A parabolic quantum dot with Dresselhaus coupling and an exchange field

An electron in the continuum plane has H = ½π² + ½r² + 1.25(σ_xπ_x − σ_yπ_y) + σ_z, with π = p, Pauli matrices σ and ħ = m = e = 1. Enclose E, the lowest level with J = L_z − σ_z/2 = −3/2.

Bounds, including intermediate ones, are rounded outwards (lower ones down, upper ones up). Relative gaps and percentages come from the printed numbers.

With n₊ and n₋ circular quanta, L_z = n₊ − n₋ and the energy is 1 + n₊ + n₋ + σ_z. The coupling raises n₊ while turning ↓ to ↑, with the squared element 1.5625(n₊ + 1), and raises n₋ while turning ↑ to ↓, with 1.5625(n₋ + 1). The sector is a chain with energies aᵢ and bonds bᵢ from i to i + 1:
i | n₊, n₋, spin | aᵢ | bᵢ²
0 | 0, 1, ↑ | 3 | 3.125
1 | 0, 2, ↓ | 2 | 1.5625
2 | 1, 2, ↑ | 5 | 4.6875
3 | 1, 3, ↓ | 4 | 3.125
4 | 2, 3, ↑ | 7 | 6.25
5 | 2, 4, ↓ | 6 | 4.6875
6 | 3, 4, ↑ | 9 | 7.8125
7 | 3, 5, ↓ | 8 | 6.25
8 | 4, 5, ↑ | 11 | 9.375
9 | 4, 6, ↓ | 10 | 7.8125

Read as a gauge field, the coupling costs 1.5625, and the diamagnetic inequality gives H ≥ 1 − 1.5625 − 1 = −1.5625.

Cutting the chain gives upper bounds. For lower bounds, Cauchy–Schwarz trades each bond b of the tail for shifts −w and −b²/w of its two sites. If the tail then stays above ε, there are at most as many levels below ε as negative pivots dᵢ = aᵢ − ε − bᵢ²/dᵢ₊₁.

Keep 4 sites, with w alternating between 0.79 and 1.3 from b₃ on. Site 4 becomes 7 − 1.3 − 3.125/0.79 ≥ 1.744, and site 5 becomes 6 − 0.79 − 6.25/1.3 ≥ 0.402. Every two sites these rise by 0.022 and 0.80. At ε = 0.321:
  d₃ = 3.679 − 0.79 ≈ 2.889
  d₂ = 4.679 − 4.6875/2.889 ≈ 3.0565
  d₁ = 1.679 − 1.5625/3.0565 ≈ 1.1678
  d₀ = 2.679 − 3.125/1.1678 ≈ 0.0030
With no negative pivots, E ≥ 0.321. The plain cut at ε = 0.354 has
  d₃ = 3.646
  d₂ = 4.646 − 4.6875/3.646 ≈ 3.3603445
  d₁ = 1.646 − 1.5625/3.3603445 ≈ 1.1810179
  d₀ = 2.646 − 3.125/1.1810179 ≈ −0.000023
With one negative pivot, E ≤ 0.354.

Keep 8 sites, with w alternating between 0.79 and 1.1 from b₇ on. Site 8 becomes 11 − 1.1 − 6.25/0.79 ≥ 1.988607, and site 9 becomes 10 − 0.79 − 9.375/1.1 ≥ 0.687272. Every two sites these rise by 0.022 and 0.58. At ε = 0.332608:
  d₇ = 7.667392 − 0.79 ≈ 6.88
  d₆ = 8.667392 − 7.8125/6.88 ≈ 7.53
  d₅ = 5.667392 − 4.6875/7.53 ≈ 5.045
  d₄ = 6.667392 − 6.25/5.045 ≈ 5.42854
  d₃ = 3.667392 − 3.125/5.42854 ≈ 3.091731
  d₂ = 4.667392 − 4.6875/3.091731 ≈ 3.151251
  d₁ = 1.667392 − 1.5625/3.151251 ≈ 1.17155717
  d₀ = 2.667392 − 3.125/1.17155717 ≈ 0.0000019
With no negative pivots, E ≥ 0.332608. The plain cut at ε = 0.332620 has
  d₇ = 7.66738
  d₆ = 8.66738 − 7.8125/7.66738 ≈ 7.64845
  d₅ = 5.66738 − 4.6875/7.64845 ≈ 5.054511
  d₄ = 6.66738 − 6.25/5.054511 ≈ 5.4308608
  d₃ = 3.66738 − 3.125/5.4308608 ≈ 3.09196477
  d₂ = 4.66738 − 4.6875/3.09196477 ≈ 3.151353671
  d₁ = 1.66738 − 1.5625/3.151353671 ≈ 1.171561326
  d₀ = 2.66738 − 3.125/1.171561326 ≈ −0.00000064
With one negative pivot, E ≤ 0.332620.

In exact arithmetic, with gaps relative to the oscillator energy 1:
sites | first w | lower | upper | relative gap | seconds
1 | 2.9 | 0.0 | 3.1 | 3.1 | 0.03
2 | 0.79 | 0.12 | 0.67 | 0.55 | 0.04
3 | 1.7 | 0.31 | 0.44 | 0.13 | 0.04
4 | 0.79 | 0.321 | 0.354 | 0.033 | 0.04
5 | 1.3 | 0.3323 | 0.3374 | 0.0051 | 0.04
6 | 0.79 | 0.33239 | 0.33326 | 8.7e-4 | 0.04
8 | 0.79 | 0.332608 | 0.332620 | 1.2e-5 | 0.04
10 | 0.79 | 0.332610719 | 0.332610809 | 9.0e-8 | 0.04

The eigenstate's weights on sites 0 to 7 are about 0.2608, 0.5937, 0.0934, 0.0458, 0.0049, 0.0012, 9.8e-5 and 1.6e-5 (uncertified). They give ⟨σ_z⟩ ≈ −0.282. Second-order perturbation theory from site 1 gives 2 − 3.125/1 − 1.5625/3 ≈ −1.646, which is below the best lower bound by 198% of 1.

The lowest level at six values of J:
J | without the coupling | lower | upper
3/2 | 1 | 0.02863 | 0.02864
1/2 | 0 | −0.56804 | −0.56803
−1/2 | 1 | −0.22006 | −0.22005
−3/2 | 2 | 0.33261 | 0.33262
−5/2 | 3 | 0.96950 | 0.96951
−7/2 | 4 | 1.65575 | 1.65576
Of these, J = 1/2 is the lowest.